Order of two Bloch levels at Γ in a body-centred tetragonal lattice with space group I4̄2d

A particle in the infinite continuum has H = −∇² + V, with

V = 2 C₁
C₁ = cos(2x + y) sin z − cos(2x − y) cos z − cos(x + 2y) cos z − cos(x − 2y) sin z

The coordinates are the phases bᵢ·r of the conventional cell's reciprocal basis, so ∇² = ∂x² + ∂y² + 0.75∂z², with energies in units of ħ²b₁²/2m. Reciprocal vectors G = (h, j, l) have integer entries with h + j + l even, and |G|² = h² + j² + 0.75l².

At Bloch vector k = (0, 0, 0), sector A is even under (x, y, z) → (y, −x, −z), and odd under (−x, y + π, −z + π/2). Sector B is even under (−y, −x + π, z + π/2), and odd under (y, −x, −z). Bound their lowest levels, E_A and E_B, and Δ = E_B − E_A.

Bounds are rounded outwards (lower ones down, upper ones up), and each term in a sum's upper bound is rounded up. Percentages, and bounds on Δ for this V, come from the printed numbers.

Term by term V ≥ −(2×4) = −8, and subdividing the cell proves V ≥ v = −4.98.

Sector A has symmetrized waves of kinetic energy 1.75, 2, 3, …, of which eight are needed.

function | kinetic energy t | mean square
f₁ = cos x cos z − cos x sin z + cos y cos z + cos y sin z | 1.75 | 1
f₂ = cos x cos y | 2 | 1/4
f₃ = cos 2x cos 2z + cos 2y cos 2z | 7 | 1/2
f₄ = cos 3x cos y + cos x cos 3y | 10 | 1/2
f₅ = cos 2x cos 2y cos 2z | 11 | 1/8
f₆ = sin 2x sin 2y sin 2z | 11 | 1/8
f₇ = sin 3x sin y cos 2z − sin x sin 3y cos 2z | 13 | 1/4
f₈ = cos 3x cos y sin 2z − cos x cos 3y sin 2z | 13 | 1/4

C₁f₁ = −f₂ − (1/2) f₃ − (1/2) f₄ − f₅ − f₆ − (1/2) f₇ + (1/2) f₈
Vf₁ = −2 f₂ − f₃ − f₄ − 2 f₅ − 2 f₆ − f₇ + f₈

So f₁ has energy θ = 1.75, and squared couplings (after normalization) w₂ = 2²/4 = 1, w₃ = 1²/2 = 0.5, w₄ = 1²/2 = 0.5, w₅ = 2²/8 = 0.5, w₆ = 2²/8 = 0.5, w₇ = 1²/4 = 0.25 and w₈ = 1²/4 = 0.25. W = V − v is nonnegative with mean 4.98 in f₁, so Cauchy–Schwarz gives W ≥ |Wf₁⟩⟨Wf₁|/⟨f₁, Wf₁⟩ (Aronszajn). This rank-one term lifts the lowest level of −∇² + v from −3.23 to at least E, for any E between that and the next level, −2.98, at which Σ w/(t + v − E) ≤ 4.98²/(E + 3.23) − 4.98. At E = −3 the left side is 1/0.02 + 0.5/5.02 + 0.5/8.02 + 1/9.02 + 0.5/11.02 ≤ 50.000 + 0.100 + 0.063 + 0.111 + 0.046 = 50.320 and the right is at least 102.847, so E_A ≥ −3. V averages 0 in f₂, so f₁ + u f₂ has energy (1.75 − u + 0.5 u²)/(1 + 0.25 u²), and u = 1.8 gives E_A ≤ 0.87.

Sector B starts at t = 1.75, 5, 5, …, of which eight are needed.

function | t | mean square
g₁ = cos x cos z − cos x sin z − cos y cos z − cos y sin z | 1.75 | 1
g₂ = sin x sin y cos 2z | 5 | 1/8
g₃ = cos x cos y sin 2z | 5 | 1/8
g₄ = cos 2x cos 2z − cos 2y cos 2z | 7 | 1/2
g₅ = sin 2x sin 2y | 8 | 1/4
g₆ = cos 3x cos y − cos x cos 3y | 10 | 1/2
g₇ = sin 3x sin y cos 2z + sin x sin 3y cos 2z | 13 | 1/4
g₈ = cos 3x cos y sin 2z + cos x cos 3y sin 2z | 13 | 1/4

C₁g₁ = −g₂ + g₃ + (1/2) g₄ + g₅ − (1/2) g₆ − (1/2) g₇ + (1/2) g₈
Vg₁ = −2 g₂ + 2 g₃ + g₄ + 2 g₅ − g₆ − g₇ + g₈

Here θ = 1.75, and w₂ = 2²/8 = 0.5, w₃ = 2²/8 = 0.5, w₄ = 1²/2 = 0.5, w₅ = 2²/4 = 1, w₆ = 1²/2 = 0.5, w₇ = 1²/4 = 0.25 and w₈ = 1²/4 = 0.25. Now W has mean 4.98, and E = −0.33 lies between −3.23 and 0.02. The sum is 1/0.35 + 0.5/2.35 + 1/3.35 + 0.5/5.35 + 0.5/8.35 ≤ 2.858 + 0.213 + 0.299 + 0.094 + 0.060 = 3.524, against 4.98²/2.9 − 4.98 ≥ 3.571, so E_B ≥ −0.33. V averages 0 in g₅, so g₁ + u g₅ has energy (1.75 + u + 2 u²)/(1 + 0.25 u²), and u = −0.31 gives E_B ≤ 1.60.

So far −1.2 ≤ Δ ≤ 4.6, which leaves the order open. Now let P project on a sector's n functions of least kinetic energy, listed above or not. Ritz's upper bound ignores the rest. Schur's lower bound keeps the couplings to them, but lowers V to −4.98 among them. Aronszajn's lowers W = V + 4.98 ≥ 0 to WP(PWP)⁻¹PW, and also bounds the second level, which Temple's inequality needs.

sector | n | Ritz (upper) | Schur | Aronszajn | Temple | (upper − best lower)/splitting | time
A | 1 | 1.75 | −3.20 | −3.00 | no bound | 798% | 4 ms
A | 3 | 0.87 | −0.15 | 0.00 | no bound | 146% | 4 ms
A | 7 | 0.72 | 0.36 | 0.40 | −0.88 | 54% | 5 ms
A | 17 | 0.5328 | 0.5246 | 0.5250 | 0.4576 | 1.3% | 5 ms
A | 40 | 0.52739 | 0.52653 | 0.52655 | 0.51444 | 0.14% | 9 ms
A | 90 | 0.5266819 | 0.5266781 | 0.5266782 | 0.5265823 | 0.00062% | 27 ms
B | 1 | 1.75 | −0.57 | −0.33 | no bound | 349% | 5 ms
B | 3 | 1.47 | 0.47 | 0.60 | no bound | 146% | 4 ms
B | 7 | 1.37 | 0.77 | 0.83 | 0.39 | 91% | 5 ms
B | 17 | 1.137 | 1.116 | 1.117 | 1.050 | 3.4% | 6 ms
B | 38 | 1.1235 | 1.1214 | 1.1215 | 1.1089 | 0.34% | 7 ms
B | 87 | 1.1218325 | 1.1218250 | 1.1218251 | 1.1217261 | 0.0012% | 22 ms

Hence 0.5951432 ≤ Δ ≤ 0.5951543, and A is lower. Among all the levels at this k (uncertified), E_A is band 5 and E_B is band 7.

First-order perturbation theory gives Δ = 0, missing the splitting. Second order gives 1.75 − 1/0.25 − 0.5/5.25 − 0.5/8.25 − 1/9.25 − 0.5/11.25 ≈ −2.558 for A, which is provably too low, by about 518% of |Δ|. For B it gives 1.75 − 1/3.25 − 0.5/5.25 − 1/6.25 − 0.5/8.25 − 0.5/11.25 ≈ 1.082, which is provably too low, by about 6.7% of |Δ|.

With λV in place of V, the two unrounded second-order sums predict Δ ≈ 3.64 λ².

λ | predicted | certified Δ
−1 | 3.64 | [0.595, 0.596]
0.25 | 0.228 | [0.134, 0.135]
0.5 | 0.910 | [0.314, 0.315]
1 | 3.64 | [0.595, 0.596]
2 | 14.6 | [0.873, 0.874]
4 | 58.2 | [0.726, 0.727]